Pairing of 15 active neutrons in orbits of a spherical Nilsson potential: quasi-spin bounds

Above a frozen core, the model keeps six levels (0d3/2, 0f7/2, 1p3/2, 0f5/2, 1p1/2, 0g9/2) at ε = 0, 4.8, 7.4, 8.1, 8.8, 11.8 MeV, with room for 2, 4, 2, 3, 1, 5 time-reversed pairs. Of the 15 neutrons, one in 1p3/2 stays unpaired (seniority 1), and its fixed energy 7.4 is left out. With p_j pairs in level j, and S₊ = Σ S_j₊ creating a pair in any state,
H = 9.6 p₂ + 14.8 p₃ + 16.2 p₄ + 17.6 p₅ + 23.6 p₆ − G S₊S₋, G = 1 MeV.
Bound the lowest energy E in this sector.

Bounds are rounded outwards (lower ones down, upper ones up), and the terms that go into them to the safe side. Gaps come from the printed numbers, unless stated otherwise.

Blocking leaves Ω = 2, 4, 1, 3, 1, 5 places for 7 pairs. The levels are quasi-spins 1, 2, 1/2, 3/2, 1/2, 5/2, with S_j₊S_j₋ = p_j(Ω_j − p_j + 1). The Fermi sea p = (2, 4, 1, 0, 0, 0) gives E ≤ 53.2 − 1·(2·1 + 4·1 + 1·1) = 46.2. The total quasi-spin is ≤ 8, so its Casimir gives S₊S₋ ≤ 7·10 = 70 and E ≥ 53.2 − 1·70 = −16.8. The state φ that attains 70 fills each level to 7/16, and has energy (7/16)·237.4 − 70 ≤ 33.87.

Cauchy–Schwarz. With weights w = 0.15, 0.27, 0.08, 0.19, 0.07, 0.24 of sum 1, S₊S₋ ≤ Σ S_j₊S_j₋/w_j, so H ≥ Σ f_j(p_j) with convex f_j:
f₁ = −(1/0.15) p(3 − p), increments −13.33, 0
f₂ = 9.6 p − (1/0.27) p(5 − p), increments −5.21, 2.19, 9.60, 17.01
f₃ = 14.8 p − (1/0.08) p(2 − p), increments 2.30
f₄ = 16.2 p − (1/0.19) p(4 − p), increments 0.41, 10.94, 21.46
f₅ = 17.6 p − (1/0.07) p(2 − p), increments 3.31
f₆ = 23.6 p − (1/0.24) p(6 − p), increments 2.77, 11.10, 19.43, 27.77, 36.10
The 7 smallest increments end at 2.77 (next: 3.31) and give p = (2, 2, 1, 1, 0, 1), so E ≥ −13.334 − 3.023 + 2.3 + 0.41 + 0 + 2.766 ≥ −10.89.

Schur complement. The state φ draws 7 of 16 places without replacement, so its energy variance is (7·9/15)·[4469.56/16 − (237.4/16)²] ≤ 248.624. Orthogonal to φ the quasi-spin is ≤ 7, so S₊S₋ ≤ 6·9 and H ≥ 53.2 − 1·54 = −0.8. With φ's energy rounded down, the lower root of (33.862 − E)(−0.8 − E) = 248.624 gives E ≥ −6.90.

Two-level pieces. Write H as a sum of five pieces, each with one step of the spectrum and a share of G, so that E is at least the sum of their minima. With q pairs above level k, a piece is tridiagonal in q, for two quasi-spins that Perron–Frobenius makes maximal.
k | piece | quasi-spins | q | lowest ≥
1 | 9.6 q − 0.17 S₊S₋ | 1, 7 | 5 to 7 | 38.816
2 | 5.2 q − 0.35 S₊S₋ | 3, 5 | 1 to 7 | −6.603
3 | 1.4 q − 0.1 S₊S₋ | 7/2, 9/2 | 0 to 7 | −2.774
4 | 1.4 q − 0.08 S₊S₋ | 5, 3 | 0 to 6 | −3.311
5 | 6 q − 0.3 S₊S₋ | 11/2, 5/2 | 0 to 5 | −13.637
Piece 1 has diagonal (39.16, 48.08, 57.68) and off-diagonal −0.17·(√108, √112). Shifted by −38.816, its pivots are 0.344, 0.191, 1.9 > 0.
Piece 2 has diagonal (−0.4, 0.6, 3, 6.8, 12, 18.6, 26.6) and off-diagonal −0.35·(√108, √240, √336, √360, √300, √168). Shifted by 6.603, its pivots are 6.20, 5.07, 3.80, 2.58, 1.54, 1.27, 17 > 0.
Piece 5 has diagonal (−10.5, −6.3, −0.9, 5.7, 13.5, 22.5) and off-diagonal −0.3·(√175, √288, √315, 16, √135). Shifted by 13.637, its pivots are 3.14, 2.32, 1.55, 1.01, 4.26, 33 > 0.
Summing all five, E ≥ 12.49.

Barta. No off-diagonal element of H is positive, so E is at least the least local energy Hψ/ψ of any ψ > 0. With the amplitude Π x_j^p_j on each placement of the 7 pairs, Hψ/ψ = Σ 2ε_j p_j − G[7 + (Σ p_j/x_j)(Σ (Ω_j − p_j) x_j)]. For x = 1, 0.701, 0.479, 0.424, 0.4, 0.306, the five lowest of the 191 fillings p and the highest are
(2, 0, 1, 3, 1, 0): 81 − 1·(7 + 13.664·4.334) ≥ 14.78
(0, 0, 0, 2, 0, 5): 150.4 − 1·(7 + 21.057·6.107) ≥ 14.80
(2, 4, 0, 1, 0, 0): 54.6 − 1·(7 + 10.065·3.257) ≥ 14.81
(0, 0, 0, 1, 1, 5): 151.8 − 1·(7 + 21.1984·6.131) ≥ 14.83
(2, 4, 1, 0, 0, 0): 53.2 − 1·(7 + 9.79382·3.202) ≥ 14.84
(0, 4, 0, 0, 0, 3): 109.2 − 1·(7 + 15.511·4.763) ≥ 28.32
So E ≥ 14.78.

The projected BCS state (S₁₊ + 0.57 S₂₊ + 0.4 S₃₊ + 0.36 S₄₊ + 0.33 S₅₊ + 0.23 S₆₊)⁷|blocked⟩/7! has a squared norm of about 0.193, the t⁷ coefficient of (1 + t)² (1 + 0.3249 t)⁴ (1 + 0.16 t) (1 + 0.1296 t)³ (1 + 0.1089 t) (1 + 0.0529 t)⁵. It has ⟨p⟩ ≈ 1.69, 2.48, 0.431, 1.13, 0.333, 0.941 and, from unrounded values, Σ 2ε_j⟨p_j⟩ ≤ 76.5393 and ⟨S₊S₋⟩ ≥ 57.353, so E ≤ 76.5393 − 1·57.353 ≤ 19.187. Barta's least and greatest local energies Hψ/ψ for a converged ψ > 0 (191 components, 30 ms) give 19.153 ≤ E ≤ 19.154, with ⟨p⟩ ≈ 1.69, 2.50, 0.427, 1.13, 0.329, 0.930. That upper bound is a gain of 27.046 MeV on the sea, of which this projected state misses 0.12%.

The column G = 1 gives the gap from each lower bound above to 19.154, as a share of that gain. The other two use their own gains, and retuned, unrounded bounds.
method | G = 0.25 | G = 1 | G = 4 | time
Casimir | 1496% | 133% | 23% | <1 ms
Cauchy–Schwarz | 513% | 111% | 57% | 70 ms
Schur | 1580% | 96% | 3.2% | <1 ms
two-level pieces | 248% | 25% | 1.2% | 80 ms
Barta | 168% | 16% | 0.83% | 40 ms